Raising a lower bound with T1 and T2 operators, a few at a time: 4 electrons in 4 orbitals of the molecule C=[Si]=C with its Si–C3 bond stretched to 4.45 Å

The molecule C₂H₄Si (SMILES C=[Si]=C, with its heavy atoms numbered from the left), with its Si–C3 bond stretched from 1.75 to 4.45 Å. Bond lengths in Å: C1–Si 1.75. We keep 4 electrons in 4 localized RHF/cc-pVDZ orbitals, and freeze the other 26. Filled in the mean field: 1 = s(Si), 2 = π(C1–Si). Empty: 3 = p(Si), 4 = π*(C1–Si).

Let a_p and b_p remove an up and a down electron from orbital p, and E_pq = a_p†a_q + b_p†b_q. Then H = Σ h_pq E_pq + ½ Σ (pq|rs) (E_pq E_rs − δ_qr E_ps) is defined by these rounded integrals, with h_pq = h_qp and (pq|rs) = (qp|rs) = (rs|pq). Any others are set to zero. That can drop small repulsion integrals, apart from their mean field, which we add to h. With that and the rounding, this H is only a model of the active space. Energies are in millihartree.
h11 = −1398, h22 = −1185, h33 = −1144, h44 = −1032, h12 = −12, h14 = 1, h24 = 45
(11|11) = 441, (11|22) = 266, (11|33) = 368, (11|44) = 311, (22|22) = 377, (22|33) = 280, (22|44) = 359, (33|33) = 374, (33|44) = 300, (44|44) = 370
(12|12) = 21, (13|13) = 74, (14|14) = 49, (23|23) = 9, (24|24) = 105, (34|34) = 13
(11|14) = 2, (11|24) = −69, (22|12) = 3, (22|14) = −2, (22|24) = 61, (33|12) = 2, (33|24) = −40, (44|12) = 2, (44|24) = 39
(12|14) = −31, (12|24) = −2, (13|23) = 2, (14|24) = 2, (23|34) = −10

E₀ is the lowest energy of this finite-basis H for N↑ = 2 up and N↓ = 2 down electrons. Write u_p = a_p†a_p and d_p = b_p†b_p for the occupations. ⟨H⟩ is linear in the moments, the expectation values of normal-ordered products, which make up the reduced density matrices (RDMs). As H is real, we can take the state to be real, so that a product and its adjoint have the same moment. We also average every state over exchanging up and down, so that ⟨d1⟩ = ⟨u1⟩ and so on. Minimizing ⟨H⟩ over all values of the moments that meet a chosen set of necessary conditions is a semidefinite program, and gives a lower bound (the variational 2-RDM method, or bootstrap).

The N-representability conditions that we impose are:
- Sum rules: ⟨(N↑ − 2)X⟩ = ⟨(N↓ − 2)X⟩ = 0, where X is 1, a_p†a_q or b_p†b_q.
- The square O†O has ⟨O†O⟩ ≥ 0 for every real combination O of the operators in a chosen basis, so that their moment matrix ⟨A†B⟩ is positive semidefinite. It has a block for each way of changing N↑ and N↓, up to exchanging them: a†a (with b†b and 1), a†b, aa, ba, a†a†, a†b†, a and a†. Complete blocks give the P (pair), Q (hole pair) and G (particle–hole) conditions.

For a cubic operator O, the three-body terms cancel in the anticommutator {O†, O} = O†O + OO†, which we take as its square. So ⟨{O†, O}⟩ ≥ 0 is one more condition on the same moments (Erdahl). Cubic operators in the basis get blocks of their own, with entries ⟨{A†, B}⟩. The blocks are a†aa (with b†ba) and b†aa, which if complete give the T2 condition, and aaa and baa, which give T1. As in the T2′ condition, block a†aa can also take linear operators L′ and L″, through ⟨(O + L′)†(O + L′) + (O + L″)(O + L″)†⟩ ≥ 0. We still write this as ⟨{O†, O}⟩, counting L′ and L″ among O's terms and marking them, as in a1′ and a1″.

This H is small enough to diagonalize, so we do that first. To make a trial state, we take the main kets of the exact lowest state, and optimize and round their amplitudes. This trial state, which we don't normalize, gives an upper bound. In its kets, pq creates the singlet pair a_p†b_q† + a_q†b_p†, and pp creates a_p†b_p†.
ψ = 200|11 22⟩ − 46|11 44⟩ − 28|22 33⟩ − 9|22 44⟩ + 7|33 44⟩ − 2|11 24⟩ − 2|11 33⟩ + |24 33⟩
Its energy is U ≈ −3363.016, and its correlation energy, counted from its first ket, is 37. The orbitals hold 1.96, 1.90, 0.04 and 0.10 electrons. By the gap we mean U minus the lower bound, and by a gain or loss a rise or fall of the lower bound. We also use E₀ to judge our progress and decide when to stop.

We start with every linear and quadratic operator in the basis. The bound is then −3365.088.

At each step we look for single operators or small groups that would rule out the current minimizer, and shortlist them, mainly by cheap estimates that use ψ. We try each candidate by solving again, and keep the one that raises the bound most per operator. Those that we show or work through are picked afterwards: the winner, and a sample that favours large gains and violations. Choices are made before rounding, and ties or very near ties are broken arbitrarily. Gains, losses and computed bounds follow from the rounded gaps, so a very small gain or loss shows as zero. Moments, matrix entries, weights and other diagnostics are each rounded from unrounded values, so they can disagree in the last digits, or show as zero when small. Numbers are computed in floating point unless they are called proved. Proved bounds are rounded outwards, and the windows between them come from the printed numbers, as do percentages. By the minimizer we mean the optimal moments, taken near their analytic centre if they aren't unique.

The dual solution is a certificate: it writes ⟨H⟩ as the bound plus nonnegative terms, such as weighted squares. A term's slack is its value in ψ, so the slacks add up to the gap and show where the bound, or ψ, falls short. In a tight certificate, an operator's square can therefore have a large weight only if the operator nearly annihilates ψ. A certificate's split into squares isn't unique, so squares that we quote in different places can come from different splits. If a square averages to −v at the minimizer, forcing it up to zero should raise the bound by about kv²/2, where k is its stiffness. A new operator often gains more than that, since it allows other squares too. One extra solve gives the stiffness of every square: 1/k = gᵀ(∇²Φ)⁻¹g, where g is the gradient of that average with respect to the independent moments, and Φ = −μ Σ log det is the interior-point solver's barrier, summed over the blocks and scalar inequalities, at the central path's point with μ = gap/200.

Step 1. The gap is 2.072. We try 22 candidates, and show 6.
Terms with most slack, taking at most one from each block: the square of a1†b2 + 0.45 a2†b1 + 0.34 a1†b4 + 0.34 a1†b1 + … with weight 38 has 0.8; the square of a2†a4 + b2†b4 + 0.82 u2 − 1.18 + … with weight 45 has 0.5; the square of a1†b1† + 0.15 a3†b3† + 0.14 a2†b2† + 0.1 a4†b4† + … with weight 387 has 0.33.
add | lowest eigenvector of the enlarged matrix | eigenvalue −v | eigenvector's square in ψ | k | kv²/2 | gain
b3†b4a2 | b3†b4a2 | −0.0019 | 0.0021 | 68000 | 0.12 | 0.163
b2†a4a3, b3†a4a2, b4†a3a2 | 0.8 b4†a3a2 + 0.6 b3†a4a2 + 0.2 b2†a4a3 | −0.014 | 0.0049 | 8500 | 0.83 | 1.241
b2a2a1, b3a3a1, b4a4a1 | 0.8 b4a4a1 − 0.6 b3a3a1 + 0.2 b2a2a1 | −0.014 | 0.0049 | 8500 | 0.83 | 1.241
b3a3a1 | b3a3a1 | −0.0020 | 0.0020 | 99000 | 0.20 | 0.202
b1a4a1, b2a4a2 | 0.9 b2a4a2 − 0.3 b1a4a1 | −0.0071 | 0.0019 | 32000 | 0.81 | 0.749
b2a4a1 | b2a4a1 | −0.00039 | 0.00012 | 140000 | 0.011 | 0.026
We keep b2†a4a3, b3†a4a2 and b4†a3a2. To see why b4†a3a2 and b2†a4a3 go together, note that (b4†a3a2)†|11 44⟩ = (b2†a4a3)†|11 22⟩. These kets have amplitudes −46 and 200 in ψ, so they cancel in the adjoint of b4†a3a2 + 0.23 b2†a4a3. Its square averages to 0.016 in ψ, against 0.067 for b4†a3a2 alone. The new certificate has b2†a4a3 in the square of b3†a4a2 + 0.4 b4†a3a2 + 0.07 b2†a4a3, with weight 152.

Step 2. The gap is 0.831. We try 22 candidates, and show 7.
Slack in each block or other part of the certificate, leaving out any that rounds to zero: a†a 0.43, a†b 0.04, ba 0.12, a†b† 0.22, b†aa 0.02.
Terms with most slack: the square of a2†a4 + b2†b4 + 0.48 u2 − 0.57 + … with weight 81 has 0.42; the square of a1†b1† + 0.14 a3†b3† + 0.08 a4†b4† + 0.06 a2†b2† + … with weight 450 has 0.20.
The minimizer has ⟨u3d4⟩ = 0.005 (0.001 in ψ) and ⟨a2†b4†b3a3⟩ = 0.0018 (0.0003 in ψ; coefficient −40 in ⟨H⟩, counting every term with this moment). For A = b4†a4a3, B = b3†a4a2 and C = b2†a3a2,
⟨{A†, A}⟩ = ⟨u4⟩ + ⟨u3u4⟩ − ⟨u3d4⟩ − ⟨u4d4⟩ = 0.0001
⟨{A†, B}⟩ = −⟨a2†b4†b3a3⟩ = −0.0018, ⟨{B†, B}⟩ = ⟨u3⟩ + ⟨u2u4⟩ − ⟨u2d3⟩ − ⟨u3d4⟩ = 0.0026
⟨{A†, C}⟩ = ⟨a2†b4†b2a4⟩ = 0.0001, ⟨{B†, C}⟩ = −⟨a2†b4†b3a3⟩ = −0.0018, ⟨{C†, C}⟩ = ⟨u2⟩ + ⟨u2u3⟩ − ⟨u2d2⟩ − ⟨u2d3⟩ = 0.0008
So O = A + 0.8B + 0.6C has ⟨{O†, O}⟩ = −0.0024, against 0.00079 in ψ.
Adding b2†a3a2 and b4†a4a3 would give the enlarged matrix the lowest eigenvalue −0.0015, whose eigenvector's square has stiffness 230000, which suggests a gain of 0.26. They gain 0.204, and separately they gain 0.018 and 0.076.
Other candidates:
add | eigenvector | −v | in ψ | k | kv²/2 | gain
b1†a3a2, b1†a4a3, b2†a3a1, b4†a3a1 | 0.8 b2†a3a1 + 0.5 b4†a3a1 + 0.2 b1†a3a2 + 0.05 b3†a4a2 + … | −0.0032 | 0.00041 | 57000 | 0.29 | 0.441
b2†a3a1 | 0.9 b3†a4a2 + 0.4 b4†a3a2 + 0.3 b2†a3a1 + 0.07 b2†a4a3 | −0.00023 | 0.00041 | 160000 | 0.004 | 0.010
b4†a4a3 | 0.9 b4†a4a3 + 0.5 b3†a4a2 + … | −0.00088 | 0.00039 | 210000 | 0.081 | 0.076
b1a2a1, b1a4a1, b2a4a2, b4a4a2 | 0.8 b2a4a2 + 0.6 b4a4a2 − 0.2 b1a4a1 − 0.03 b1a2a1 | −0.0032 | 0.00040 | 58000 | 0.30 | 0.434
b1a3a1, b1a3a2, b2a3a2, b1a4a3 | 0.7 b1a3a1 − 0.5 b1a4a3 − 0.5 b1a3a2 − 0.2 b2a3a2 | −0.0036 | 0.00026 | 13000 | 0.084 | 0.111
b3a4a1 | b3a4a1 | −0.00033 | 0 | 100000 | 0.005 | 0.006
We keep b1†a3a2, b1†a4a3, b2†a3a1 and b4†a3a1. Note that (b4†a3a1)†|22 44⟩ = (b1†a4a3)†|11 22⟩. These kets have amplitudes −9 and 200 in ψ, so they cancel in the adjoint of b4†a3a1 + 0.045 b1†a4a3. Its square averages to 0.000066 in ψ, against 0.0020 for b4†a3a1 alone. The new certificate has b1†a4a3 in the square of b2†a3a1 + 0.83 b4†a3a1 + 0.17 b1†a3a2 + 0.04 b1†a4a3 + …, with weight 167.

Step 3. The gap is 0.390. We try 23 candidates, and show 8.
Terms with most slack: the square of a2†a4 + b2†b4 + 0.23 a4†a2 + 0.23 b4†b2 + … with weight 124 has 0.15; the square of a1†b1† + 0.14 a3†b3† + 0.11 a2†b2† + 0.07 a4†b4† + … with weight 458 has 0.10.
The minimizer has ⟨d1a2†a4⟩ = −0.0042 (−0.0072 in ψ; coefficient −276 in ⟨H⟩). For A = b2†a3a1, B = b1†a3a2, C = b4†a3a1 and D = b3†a2a1,
⟨{A†, A}⟩ = ⟨u2⟩ + ⟨u1u3⟩ − ⟨u1d2⟩ − ⟨u2d3⟩ = 0.00256
⟨{A†, B}⟩ = −⟨a1†b1†b2a2⟩ = −0.01101, ⟨{B†, B}⟩ = ⟨u1⟩ − ⟨u1d2⟩ − ⟨u1d3⟩ + ⟨u2u3⟩ = 0.0621
⟨{A†, C}⟩ = ⟨a2†a4⟩ − ⟨d1a2†a4⟩ − ⟨d3a2†a4⟩ = −0.00077, ⟨{B†, C}⟩ = −⟨a1†b1†b4a2⟩ = 0.0004, ⟨{C†, C}⟩ = ⟨u4⟩ + ⟨u1u3⟩ − ⟨u1d4⟩ − ⟨u3d4⟩ = 0.0033
⟨{A†, D}⟩ = −⟨a2†b2†b3a3⟩ = 0.0036, ⟨{B†, D}⟩ = ⟨a1†b1†b3a3⟩ = −0.141, ⟨{C†, D}⟩ = −⟨a2†b4†b3a3⟩ = −0.001, ⟨{D†, D}⟩ = ⟨u3⟩ + ⟨u1u2⟩ − ⟨u1d3⟩ − ⟨u2d3⟩ = 0.93
So O = A + 0.25B + 0.2C + 0.03D has ⟨{O†, O}⟩ = −0.00027, against 0.00027 in ψ.
Adding b3†a2a1 would give eigenvalue −0.00050 and stiffness 330000, so we expect 0.041. It gains 0.088.
Other candidates:
add | eigenvector | −v | in ψ | k | kv²/2 | gain
b2†a3a2 | 0.7 b2†a3a2 − 0.5 b3†a4a2 − 0.4 b4†a3a2 + 0.3 b4†a3a1 + … | −0.0011 | 0.00082 | 38000 | 0.023 | 0.035
b4†a4a3 | 0.8 b4†a4a3 − 0.4 b3†a4a2 − 0.4 b4†a3a2 − 0.2 b2†a3a1 + … | −0.0011 | 0.00068 | 41000 | 0.025 | 0.053
b2a3a1, b4a3a1 | 0.8 b4a3a1 − 0.5 b2a3a1 | −0.00056 | 0 | 250000 | 0.039 | 0.035
b2a3a1, b3a4a1 | 0.9 b3a4a1 − 0.5 b2a3a1 | −0.00038 | 0 | 240000 | 0.017 | 0.017
b4a3a1 | b4a3a1 | −0.000059 | 0 | 360000 | 0.001 | 0.002
b3a4a1, b1a4a3 | 0.7 b1a4a3 + 0.7 b3a4a1 | −0.00028 | 0 | 420000 | 0.016 | 0.029
b1a4a3 | b1a4a3 | −0.00011 | 0 | 520000 | 0.003 | 0.004
We keep b3†a2a1, which takes two electrons from s(Si) and π(C1–Si) and puts one into p(Si).

Step 4. The gap is 0.302. We try 23 candidates, and show 7.
The minimizer has ⟨u1d4⟩ = 0.0476 (0.0493 in ψ) and ⟨u4d4⟩ = 0.0538 (0.0522 in ψ). For A = b4†b1a4 and B = b2†b1a4,
⟨{A†, A}⟩ = ⟨u4⟩ − ⟨u1u4⟩ + ⟨u1d4⟩ − ⟨u4d4⟩ = 0.00016
⟨{A†, B}⟩ = ⟨a2†a4⟩ − ⟨u1a2†a4⟩ − ⟨d4a2†a4⟩ = −0.0043, ⟨{B†, B}⟩ = ⟨u2⟩ − ⟨u1u2⟩ + ⟨u1d4⟩ − ⟨u2d4⟩ = 0.063
So O = A + 0.07B has ⟨{O†, O}⟩ = −0.00013, against 0.000056 in ψ.
Adding b2†b1a4 and b4†b1a4 would give eigenvalue −0.00013 and stiffness 190000, so we expect 0.002. They gain 0.002, though neither helps alone.
Other candidates:
add | eigenvector | −v | in ψ | k | kv²/2 | gain
b1†a3a1 | 0.7 b1†a3a1 − 0.6 b4†a3a1 − 0.3 b2†a3a1 − 0.07 b1†a3a2 + … | −0.0011 | 0.00003 | 10000 | 0.006 | 0.010
b1†a4a2, b2†a4a1, b4†a4a2 | 0.8 b4†a4a2 + 0.6 b1†a4a2 + 0.1 b2†a4a1 | −0.0010 | 0.00010 | 9900 | 0.005 | 0.004
b3†a4a1 | 0.8 b2†a3a1 + 0.5 b4†a3a1 − 0.3 b3†a4a2 + 0.04 b3†a4a1 + … | −0.000067 | 0.000081 | 3000000 | 0.007 | 0.012
b4†a4a3 | 0.8 b4†a4a3 − 0.4 b4†a3a1 − 0.3 b2†a3a1 − 0.3 b4†a3a2 + … | −0.0013 | 0.00040 | 22000 | 0.019 | 0.035
b3a2a1, b4a3a1 | 0.7 b4a3a1 − 0.7 b3a2a1 | −0.00045 | 0 | 140000 | 0.014 | 0.013
b2a3a1, b3a4a1 | 0.7 b3a4a1 − 0.7 b2a3a1 | −0.00033 | 0 | 160000 | 0.009 | 0.008
We keep b4†a4a3, which takes two electrons from p(Si) and π*(C1–Si) and puts one into π*(C1–Si).

Step 5. The gap is 0.267. We try 22 candidates, and show 8.
Slack by part: a†a 0.088, a†b 0.015, ba 0.020, a†b† 0.082, b†aa 0.062.
Terms with most slack: the square of a1†b1† + 0.14 a3†b3† + 0.14 a2†b2† + 0.08 a4†b4† + … with weight 464 has 0.08; the square of a2†a4 + b2†b4 + 0.23 a4†a2 + 0.23 b4†b2 + … with weight 122 has 0.08.
The minimizer has ⟨u3⟩ = 0.0210 (0.0195 in ψ) and ⟨u4⟩ = 0.0539 (0.0523 in ψ). For A = b1a4a3, B = b2a4a3 and C = b2a3a1,
⟨{A†, A}⟩ = 1 − ⟨u1⟩ − ⟨u3⟩ − ⟨u4⟩ + ⟨u1d3⟩ + ⟨u1d4⟩ + ⟨u3u4⟩ = 0.0001
⟨{A†, B}⟩ = −⟨a1†a2⟩ + ⟨d3a1†a2⟩ + ⟨d4a1†a2⟩ = −0.0009, ⟨{B†, B}⟩ = 1 − ⟨u2⟩ − ⟨u3⟩ − ⟨u4⟩ + ⟨u2d3⟩ + ⟨u2d4⟩ + ⟨u3u4⟩ = 0.0004
⟨{A†, C}⟩ = −⟨a1†b2†b1a4⟩ = −0.0001, ⟨{B†, C}⟩ = ⟨a1†a4⟩ − ⟨u3a1†a4⟩ − ⟨d2a1†a4⟩ = −0.0005, ⟨{C†, C}⟩ = 1 − ⟨u1⟩ − ⟨u2⟩ − ⟨u3⟩ + ⟨u1u3⟩ + ⟨u1d2⟩ + ⟨u2d3⟩ = 0.0002
So O = A + 0.9B + 0.6C has ⟨{O†, O}⟩ = −0.0018, against 0.00009 in ψ.
Adding b2a3a1, b1a4a3 and b2a4a3 would give eigenvalue −0.00078 and stiffness 16000, so we expect 0.005. They gain 0.006, though none of them helps alone.
Other candidates:
add | eigenvector | −v | in ψ | k | kv²/2 | gain
b2†a3a2 | 0.7 b2†a3a2 + 0.4 b4†a4a3 + 0.4 b4†a3a1 + 0.3 b2†a3a1 + … | −0.00062 | 0.00039 | 40000 | 0.008 | 0.055
b3†a4a1 | 0.7 b2†a3a1 + 0.6 b4†a3a1 − 0.3 b3†a4a2 + 0.06 b3†a4a1 + … | −0.00013 | 0.00012 | 1700000 | 0.014 | 0.026
b3a2a1, b1a3a2 | 0.8 b1a3a2 − 0.6 b3a2a1 | −0.000073 | 0 | 1000000 | 0.003 | 0.004
b2a3a1, b4a3a1 | 0.7 b4a3a1 − 0.7 b2a3a1 | −0.00035 | 0 | 370000 | 0.023 | 0.019
b3a4a1, b3a4a2 | 0.7 b3a4a1 + 0.7 b3a4a2 | −0.00079 | 0 | 16000 | 0.005 | 0.005
b3a4a1, b1a4a3 | 0.7 b3a4a1 + 0.7 b1a4a3 | −0.000074 | 0 | 1000000 | 0.003 | 0.005
b1a3a2, b1a4a3 | 0.7 b1a3a2 + 0.7 b1a4a3 | −0.00018 | 0 | 360000 | 0.006 | 0.009
We keep b2†a3a2, which takes two electrons from π(C1–Si) and p(Si) and puts one into π(C1–Si).

Step 6. The gap is 0.212. We try 22 candidates, and show 9.
The minimizer has ⟨u4⟩ = 0.0537 (0.0523 in ψ) and ⟨u3⟩ = 0.0204 (0.0195 in ψ). For A = b1a4a3 and B = b2a4a3,
⟨{A†, A}⟩ = 1 − ⟨u1⟩ − ⟨u3⟩ − ⟨u4⟩ + ⟨u1d3⟩ + ⟨u1d4⟩ + ⟨u3u4⟩ = 0.00001
⟨{A†, B}⟩ = −⟨a1†a2⟩ + ⟨d3a1†a2⟩ + ⟨d4a1†a2⟩ = −0.00044, ⟨{B†, B}⟩ = 1 − ⟨u2⟩ − ⟨u3⟩ − ⟨u4⟩ + ⟨u2d3⟩ + ⟨u2d4⟩ + ⟨u3u4⟩ = 0.0003
So O = A + 0.7B has ⟨{O†, O}⟩ = −0.00046, against 0.000057 in ψ.
Adding b1a4a3 and b2a4a3 would give eigenvalue −0.00030 and stiffness 63000, so we expect 0.003. They gain 0.005, though neither helps alone.
Other candidates:
add | eigenvector | −v | in ψ | k | kv²/2 | gain
u1a3, b1†b3a1, d1a3 | 0.8 b1†b3a1 − 0.4 u1a3 + 0.4 d1a3 | −0.000091 | 0 | 570000 | 0.002 | 0.003
b1†b3a1, d3a3, a3′ | 0.8 b1†b3a1 − 0.4 d3a3 + 0.4 a3′ | −0.000086 | 0 | 940000 | 0.003 | 0.004
b1†a2a1, b1†a4a2, b2†a2a1 | 0.8 b1†a2a1 + 0.6 b2†a2a1 + 0.1 b1†a4a2 | −0.00037 | 0.000003 | 62000 | 0.004 | 0.007
b1†a2a1, b2†a2a1 | 0.8 b1†a2a1 + 0.6 b2†a2a1 | −0.00030 | 0.000038 | 63000 | 0.003 | 0.005
b1†a2a1, b3†a3a2 | 0.8 b1†a2a1 + 0.6 b3†a3a2 | −0.000085 | 0 | 670000 | 0.002 | 0.003
b1†a3a1 | 0.7 b1†a3a1 + 0.6 b2†a3a1 + 0.3 b4†a4a3 + 0.3 b2†a3a2 + … | −0.00026 | 0.000054 | 96000 | 0.003 | 0.008
b3†a4a1 | 0.7 b4†a3a1 + 0.6 b2†a3a1 − 0.3 b3†a4a2 + 0.05 b3†a4a1 + … | −0.00011 | 0.000058 | 1600000 | 0.010 | 0.022
b3a2a1, b1a3a2 | 0.8 b3a2a1 − 0.7 b1a3a2 | −0.00011 | 0 | 1400000 | 0.008 | 0.007
We keep b3†a4a1, which takes two electrons from s(Si) and π*(C1–Si) and puts one into p(Si).

Step 7. The gap is 0.190. We try 22 candidates, and show 9.
The minimizer has ⟨u3⟩ = 0.0204 (0.0195 in ψ) and ⟨d1a2†a4⟩ = −0.0063 (−0.0072 in ψ; coefficient −276 in ⟨H⟩). For A = b1a4a3 and B = b1a3a2,
⟨{A†, A}⟩ = 1 − ⟨u1⟩ − ⟨u3⟩ − ⟨u4⟩ + ⟨u1d3⟩ + ⟨u1d4⟩ + ⟨u3u4⟩ = 0
⟨{A†, B}⟩ = ⟨a2†a4⟩ − ⟨d1a2†a4⟩ − ⟨u3a2†a4⟩ = −0.00010, ⟨{B†, B}⟩ = 1 − ⟨u1⟩ − ⟨u2⟩ − ⟨u3⟩ + ⟨u1d2⟩ + ⟨u1d3⟩ + ⟨u2u3⟩ = 0.00002
So O = A + 0.9B has ⟨{O†, O}⟩ = −0.00016, against 0 in ψ.
Adding b1a3a2 and b1a4a3 would give eigenvalue −0.000086 and stiffness 910000, so we expect 0.003. They gain 0.006, though neither helps alone.
Other candidates:
add | eigenvector | −v | in ψ | k | kv²/2 | gain
b1†a2a1, b3†a3a2 | 0.7 b1†a2a1 + 0.7 b3†a3a2 | −0.000086 | 0 | 710000 | 0.003 | 0.003
b1†a3a1 | 0.7 b1†a3a1 + 0.6 b2†a3a1 + 0.2 b4†a4a3 + 0.2 b2†a3a2 + … | −0.00029 | 0.000031 | 77000 | 0.003 | 0.007
b3a2a1, b3a4a1 | 0.7 b3a4a1 − 0.7 b3a2a1 | −0.00011 | 0 | 640000 | 0.004 | 0.006
b3a2a1, b1a3a2 | 0.7 b3a2a1 − 0.7 b1a3a2 | −0.000069 | 0 | 1500000 | 0.004 | 0.003
b1a3a1, b1a4a3, b2a4a3 | 0.8 b1a4a3 + 0.6 b2a4a3 − 0.1 b1a3a1 | −0.00036 | 0.000003 | 59000 | 0.004 | 0.006
b2a3a1, b1a4a3, b2a4a3 | 0.7 b1a4a3 + 0.6 b2a4a3 + 0.3 b2a3a1 | −0.00036 | 0.000042 | 43000 | 0.003 | 0.005
b4a3a1, b4a3a2 | 0.8 b4a3a1 + 0.6 b4a3a2 | −0.00011 | 0.000045 | 59000 | <0.001 | 0.000
b1a4a3, b2a4a3 | 0.8 b1a4a3 + 0.6 b2a4a3 | −0.00029 | 0.000037 | 61000 | 0.003 | 0.005
We keep b1†a3a1, which takes two electrons from s(Si) and p(Si) and puts one into s(Si).

Step 8. The gap is 0.183. We try 24 candidates, and show 5.
Terms with most slack: the square of a1†b1† + 0.15 a2†b2† + 0.14 a3†b3† + 0.08 a4†b4† + … with weight 440 has 0.078; the square of b2†a3a2 + 0.97 b4†a4a3 − 0.29 b4†a3a2 − 0.2 b3†a4a2 + … with weight 142 has 0.056.
Gains from some candidates: b1†a4a1, b3†a3a1, b3†a3a2 and b3†a4a3 → 0.012; b3a2a1 and b1a3a2 → 0.005; b3a4a1, b1a3a2 and b3a4a2 → 0.002; b3a4a1 and b1a4a3 → 0.005; b1a4a3 and b2a4a3 → 0.006.
A larger group can help where its members can't. So when progress is slow, we may also add many of a block's operators at once, and repeatedly drop those that the certificate needs least. Of the groups along the way that are small enough for one step (never over 14) and keep over 15% of the gain that the pruning starts with, we take the one that gains most per operator. Blocks that are hardly violated or lack fewer than four operators are left out. A dash means that the operators added gain too little to be worth pruning, or that pruning left no such group. In block a†aa the pruning starts from only 64 of the missing operators.
block | lowest eigenvalue if complete | missing operators | gain from all | group left by pruning | its gain | per operator
a†aa | −0.0019 | 96 | 0.162 | a2†a4a1, a4†a2a1, d1a1, b1†b3a3, b1†b4a4, d2a1, b2†b4a1, d3a1, b3†b1a3, b4†b2a1, d4a1 | 0.066 | 0.0060
b†aa | −0.00054 | 12 | 0.018 | b1†a2a1, b1†a4a1, b2†a2a1, b3†a3a2, b3†a4a3 | 0.017 | 0.0034
baa | −0.00054 | 24 | 0.018 | b3a2a1, b3a4a1, b1a3a2, b1a4a3, b2a4a3 | 0.017 | 0.0034
We keep a2†a4a1, a4†a2a1, d1a1, b1†b3a3, b1†b4a4, d2a1, b2†b4a1, d3a1, b3†b1a3, b4†b2a1 and d4a1.

With 23 operators added, the bound is −3363.133 and the gap is 0.117. We stop here, because little is left to gain in this way.

To judge what completing one block would gain, we can add up kv²/2 over the negative eigenvectors that it would have at the last minimizer:
block | lowest eigenvalue | Σ kv²/2 | gain
a†aa | −0.0018 | 0.17 | 0.096
b†aa | −0.00067 | 0.038 | 0.032
aaa | 0 | 0 | 0.000
baa | −0.00067 | 0.038 | 0.032
Completing every cubic block would leave a gap of 0.020.

The sum-of-squares certificate for the conditions that we chose, rounded to rational numbers and verified in exact arithmetic, proves E₀ ≥ −3363.134. These are some of its main squares:
weight | operator | slack
211 | a1†b1† + 0.31 a2†b2† + 0.14 a3†b3† + 0.12 a4†b4† + … | 0.035
181 | a2†b4 − 0.46 a2†b2 + 0.44 a1†b1 − 0.38 a4†b4 + … | 0.007
96 | b2†b4 + 0.56 a2†a4 + 0.23 a4†a2 − 0.17 u1 + … | 0.007
209 | b2†a3a1 + 0.7 b4†a3a1 + 0.21 b1†a3a2 + 0.03 b3†a4a1 + … | 0.005
81 | d1a1 − 0.97 d2a1 − 0.91 d4a1 − 0.79 d3a1 + … | 0.025
39 | b3†a4a2 − 0.57 b4†a3a1 + 0.39 b4†a3a2 + 0.22 b1†a3a1 + … | 0.006
Since b2†a3a1 takes an electron from the nearly empty p(Si), and its adjoint puts an electron into the nearly full s(Si), both nearly annihilate ψ, and its square averages to only 0.0020 there.
Note that d2a1|11 22⟩ = d1a1|11 22⟩. So this ket of ψ is annihilated by d2a1 − d1a1. Its square averages to 0.069 in ψ, against 0.95 for d2a1 alone.
Since b3†a4a2 takes an electron from the nearly empty π*(C1–Si), and its adjoint takes an electron from the nearly empty p(Si), both nearly annihilate ψ, and its square averages to only 0.0020 there.

With the trial state, we have proved −3363.134 ≤ E₀ ≤ −3363.016, a window of 0.118, or 0.32% of ψ's correlation energy. Our earlier diagonalization gave E₀ ≈ −3363.035, so the lower bound is off by 0.099 and the upper by 0.019.